The best shape of cluster for the attractive Hubbard model on the tetragonal lattice of chains at n = 1

Spin-½ electrons move on an infinite three-dimensional lattice. The bond vectors, in the lattice basis, are of two types:
  α (chains): (1,0,0), with t = 1
  β (between chains): (0,1,0), (0,0,1), with t = 0.7
Each site has six bonds.

  H = −Σ_bonds t T_ij + Σ_sites (U/2) q_i²,

with T_ij = Σ_σ (c†_iσ c_jσ + h.c.) and q_i = n_i − 1. Here U = −2. There is n = 1 electron per site, and e is the ground-state energy per site.

Which of these clusters of five sites gives the highest lower bound on e? Sites are named by position, so 100 is the site at (1,0,0).
  (a) 001 002 010 011 102
  (b) 000 001 100 200 201
  (c) 010 011 100 110 210
  (d) 000 001 010 101 110
  (e) 011 101 110 111 211
  (f) 010 100 110 200 300
  (g) 000 001 010 011 100
  (h) 000 001 010 100 101
  (i) 000 001 100 101 200

Bounds are rounded outwards (lower ones down, upper ones up), and a tiny safety margin can shift even round values. Gaps come from the printed numbers.

Averaging a ground state over the lattice's symmetries keeps its energy and gives equivalent terms equal means. So if a cluster operator h has the same total coefficient, for each type of term, as one cell of H, then e = ⟨h⟩, which is at least the lowest level λ of h over all sectors of particle number and Sᶻ. Particle–hole symmetry makes a chemical potential unnecessary. A cluster's means refer to the lowest state of h, or to a mixture if there are several. A cell has one α bond and two β bonds, so with the sites numbered as listed, equal weights are:
cluster | bonds | shape | weight of a bond (α, β) | of a site
(a) | α 25, β 12 14 34 | path | 1, 2/3 | 1/5
(b) | α 13 34, β 12 45 | path | 1/2, 1 | 1/5
(c) | α 14 45, β 12 34 | tree | 1/2, 1 | 1/5
(d) | α 24 35, β 12 13 | path | 1/2, 1 | 1/5
(e) | α 14 45, β 24 34 | star | 1/2, 1 | 1/5
(f) | α 13 24 45, β 23 | path | 1/3, 2 | 1/5
(g) | α 15, β 12 13 24 34 | 4-ring, one dangling site | 1, 1/2 | 1/5
(h) | α 14 25, β 12 13 45 | 4-ring, one dangling site | 1/2, 2/3 | 1/5
(i) | α 13 24 35, β 12 34 | 4-ring, one dangling site | 1/3, 1 | 1/5

Upper bounds come from trial states. Uncorrelated sites, filled at random so as to minimize just the on-site terms, have energy −1. A Hartree–Fock state in a doubled cell (densities that differ by up to 0.62 on equivalent sites) gives e ≤ −2.1395. Separate rods holding 2/3 of the bonds, in matrix-product states of bond dimension 50, give e ≤ −1.8685. A gap is the distance from a lower bound to −2.1395, relative to the energy −1 + 2.1395 = 1.1395 gained over the uncorrelated sites.

N lists the particle numbers in one optimal mixture, with uncertified probabilities.
cluster | equal weights | optimized weights | gap | N | seconds
(a) | −4.0593 | −3.8427 | 149% | 4 (0.366), 5 (0.268), 6 (0.366) | 0.1
(b) | −3.9542 | −3.9258 | 157% | 4 (0.40), 5 (0.20), 6 (0.40) | <0.1
(c) | −3.8605 | −3.6750 | 135% | 4 (0.346), 5 (0.308), 6 (0.346) | 0.2
(d) | −3.7839 | −3.7523 | 142% | 4 (0.427), 5 (0.146), 6 (0.427) | <0.1
(e) | −3.1722 | −2.9840 | 74% | 2 (0.056), 3 (0.071), 4 (0.276), 5 (0.201), 6 (0.276), 7 (0.063), 8 (0.057) | 0.1
(f) | −4.2405 | −3.9196 | 156% | 4 (0.31), 5 (0.38), 6 (0.31) | 0.1
(g) | −3.7337 | −3.3553 | 107% | 3 (0.007), 4 (0.388), 5 (0.211), 6 (0.387), 7 (0.007) | 0.1
(h) | −3.2629 | −3.0925 | 84% | 4 (0.496), 5 (0.008), 6 (0.496) | 0.2
(i) | −3.5763 | −3.3550 | 107% | 4 (0.304), 5 (0.392), 6 (0.304) | 0.1

Cluster (e) is best either way. More bonds do not settle it: (g) has 5, against 4 in (e). Reweighting helps (g) most, by 0.3784.

The weights of (b) round to
  h = −(T_13 + T_34)/2 − 1.4(T_12 + T_45)/2 − 0.9(q_1² + q_4²)/2 − 0.14(q_2² + q_5²)/2 + 0.04 q_3².
With 0, 1, 2, … electrons the lowest levels are about −1.00, −1.79, −2.68, −3.24, −3.926, −3.927, −3.926, −3.24, −2.68, −1.79, −1.00. The proved minimum gives e ≥ −3.9268. A separate certificate, not shown, has less rounded coefficients, and its own minimum over all particle numbers gives −3.9258.

The weights of (h) round to
  h = −0.58 T_14 − 0.42 T_25 − 0.69 T_12 − 0.28 T_13 − 0.43 T_45 − 0.72 q_1² + 0.01 q_2² + 0.02 q_3² − 0.01 q_4² − 0.3 q_5².
The levels are about −1.00, −1.86, −2.86, −2.96, −3.093, −3.093, −3.093, −2.96, −2.86, −1.86, −1.00. The proved minimum gives e ≥ −3.0930. A separate certificate with less rounded coefficients gives −3.0925.

For (e), h is the sum over rows of the coefficient times the average of the operators.
operators | equal share | mean at equal shares (uncertified) | optimized coefficient, rounded
q_i², total −1:
  q_1², q_5² | 2/5 | 0.86 | 0
  q_2², q_3² | 2/5 | 0.75 | 0
  q_4² | 1/5 | 0.53 | −1
The terms that leave no choice add −(T_14 + T_45)/2 − 1.4(T_24 + T_34)/2.
The levels are about −1.00, −1.82, −2.984, −2.984, −2.984, −2.984, −2.984, −2.984, −2.984, −1.82, −1.00. The proved minimum gives e ≥ −2.9840. Equal weights let ⟨q_1²⟩ exceed ⟨q_4²⟩ by 0.33, and the optimum brings both to about 0.60.

The gap 0.8445 of (e) splits among the terms of H by the difference of their uncertified means:
term | coefficient per site | mean in the bound | in the best trial state | part of the gap
T_ij on α bonds | −1 | 0.80517 | 0.83727 | −0.0321
T_ij on β bonds | −1.4 | 1.12724 | 0.53905 | 0.8235
q_i² | −1 | 0.60064 | 0.54757 | 0.0531

Two shapes can share H, each adding its own λ. Pairing (e) with (g) gives −2.9598, and pairing it with (a), (b), (c), (d), (f), (h) or (i) gains nothing at this precision.

Result: −2.9598 ≤ e ≤ −2.1395, a gap of 72%. The lower bound comes from pairing (e) with (g), by a separate certificate that is not shown.

With U set to zero, the optimized bounds become (a) −3.3104, (b) −3.3900, (c) −3.1369, (d) −3.2182, (e) −2.4332, (f) −3.3900, (g) −2.8143, (h) −2.5334 and (i) −2.8001, so the lead is unchanged.